Model of an ion on its second red and first blue sidebands with a Kerr term: which of two sectors lies lower

A doublet (σz = ±1, σ₊ = σ₋† = |↑⟩⟨↓|) couples to an untruncated oscillator a. In units of a's quantum,
H = a†a + 2.5σz + 0.2a†²a² + 0.4(a²σ₊ + a†²σ₋) + 0.8(a†σ₊ + aσ₋).
E₁ is the lowest energy among the states that H connects to |0,↓⟩ (no quanta), and E₂ the same for |1,↓⟩. Enclose E₂ − E₁.

Bounds are rounded outwards (lower ones down, upper ones up), and pivots are rounded down. Gaps come from the printed numbers.

First sector. a²σ₊ annihilates |0,↓⟩, and a†σ₊ and a†²σ₋ alternately generate |0,↓⟩, |1,↑⟩, |3,↓⟩, |4,↑⟩, |6,↓⟩, …. In this chain d(n) = ⟨n|H|n⟩ and β(n) = ⟨n−1|H|n⟩², counting sites from 0.
|3j,↓⟩: d(2j) = 3j − 2.5 + 0.2(3j)(3j−1) = 1.8j² + 2.4j − 2.5, β(2j) = 0.16(3j)(3j−1).
|3j+1,↑⟩: d(2j+1) = (3j+1) + 2.5 + 0.2(3j+1)(3j) = 1.8j² + 3.6j + 3.5, β(2j+1) = 0.64(3j+1).
Thus d = −2.5, 3.5, 1.7, 8.9, 9.5, 17.9, 20.9, 30.5, … and β = 0, 0.64, 0.96, 2.56, 4.8, 4.48, 11.52, 6.4, ….

Second sector. a²σ₊ annihilates |1,↓⟩, and a†σ₊ and a†²σ₋ alternately generate |1,↓⟩, |2,↑⟩, |4,↓⟩, |5,↑⟩, |7,↓⟩, ….
|3j+1,↓⟩: d(2j) = (3j+1) − 2.5 + 0.2(3j+1)(3j) = 1.8j² + 3.6j − 1.5, β(2j) = 0.16(3j+1)(3j).
|3j+2,↑⟩: d(2j+1) = (3j+2) + 2.5 + 0.2(3j+2)(3j+1) = 1.8j² + 4.8j + 4.9, β(2j+1) = 0.64(3j+2).
Thus d = −1.5, 4.9, 3.9, 11.5, 12.9, 21.7, 25.5, 35.5, … and β = 0, 1.28, 1.92, 3.2, 6.72, 5.12, 14.4, 7.04, ….

In the first sector, ψ = (50, −7, 2) has Σψ² = 2553 and Σdψ² = −6250 + 171.5 + 6.8 = −6071.7, and the links subtract 2(350√0.64 + 14√0.96) ≥ 587.4, so ⟨H⟩ ≤ (−6071.7 − 587.4)/2553 ≤ −2.608. For any weight q > 0, a link can lower the energy by at most qψ(n)² + (β/q)ψ(n−1)², by a completed square. So H ≥ diag R, with R(n) = d(n) − q(n) − β(n+1)/q(n+1) and q(0) = 0. In the second sector, q(2j) = 1.25(3j+1) and q(2j+1) = 1.25(3j+2) give, for n ≥ 1,
R(2j) = 1.8j² + 3.6j − 1.5 − 1.25(3j+1) − 0.512 = 1.8j² − 0.15j − 3.262,
R(2j+1) = 1.8j² + 4.8j + 4.9 − 1.25(3j+2) − 0.128(3j+3) = 1.8j² + 0.666j + 2.016.
Beyond site 3, R(n) ≥ R(4) = 3.638 ≥ x = −1.706, so there the pivots of H − x, eliminated inwards by p(n) = d(n) − x − β(n+1)/p(n+1), are at least q(n). From q(4) = 8.75, rounding down:
p(3): 13.206 − 6.72/8.75 → 12.438
p(2): 5.606 − 3.2/12.438 → 5.348
p(1): 6.606 − 1.92/5.348 → 6.246
p(0): 0.206 − 1.28/6.246 → 0.001
All are positive, so E₂ ≥ −1.706 > −2.608 ≥ E₁.

Conversely, for E₂, ψ = (50, −9, 2) has Σψ² = 2585 and Σdψ² = −3750 + 396.9 + 15.6 = −3337.5, and the links subtract 2(450√1.28 + 18√1.92) ≥ 1068.1, so ⟨H⟩ ≤ (−3337.5 − 1068.1)/2585 ≤ −1.704. For E₁, q(2j) = 1.25(3j) and q(2j+1) = 1.25(3j+1) give
R(2j) = 1.8j² + 2.4j − 2.5 − 1.25(3j) − 0.512 = 1.8j² − 1.35j − 3.012,
R(2j+1) = 1.8j² + 3.6j + 3.5 − 1.25(3j+1) − 0.128(3j+2) = 1.8j² − 0.534j + 1.994.
Beyond site 3, R(n) ≥ R(4) = 1.488 ≥ x = −2.61, and from q(4) = 7.5:
p(3): 11.51 − 4.8/7.5 → 10.87
p(2): 4.31 − 2.56/10.87 → 4.074
p(1): 6.11 − 0.96/4.074 → 5.874
p(0): 0.11 − 0.64/5.874 → 0.001
Hence 0.902 ≤ E₂ − E₁ ≤ −1.704 + 2.61 = 0.906.

With more digits, and the two gaps' sum relative to the splitting of about 0.904:
last site kept | E₁ | E₂ | both gaps/splitting | decided | time
1 | [−2.6094, −2.6048] | [−1.706, −1.694] | 0.018 | yes | 10 ms
2 | [−2.60929, −2.60873] | [−1.7056, −1.7044] | 0.0019 | yes | 8 ms
3 | [−2.608968, −2.608954] | [−1.704935, −1.704902] | 5.2e-5 | yes | 7 ms
So 0.904019 ≤ E₂ − E₁ ≤ 0.904066 from the last row, against 1 without the coupling. The last row's upper states have ⟨a†a⟩ ≈ 0.0214 and ⟨σz⟩ ≈ −0.964, against ⟨a†a⟩ ≈ 1.04 and ⟨σz⟩ ≈ −0.937 (uncertified).

With the couplings scaled by λ:
λ | E₂ − E₁
0.25 | [0.994, 0.995]
0.5 | [0.976, 0.977]
0.75 | [0.946, 0.947]
1 | [0.904, 0.905]
1.25 | [0.847, 0.848]
1.5 | [0.777, 0.778]
2 | [0.590, 0.591]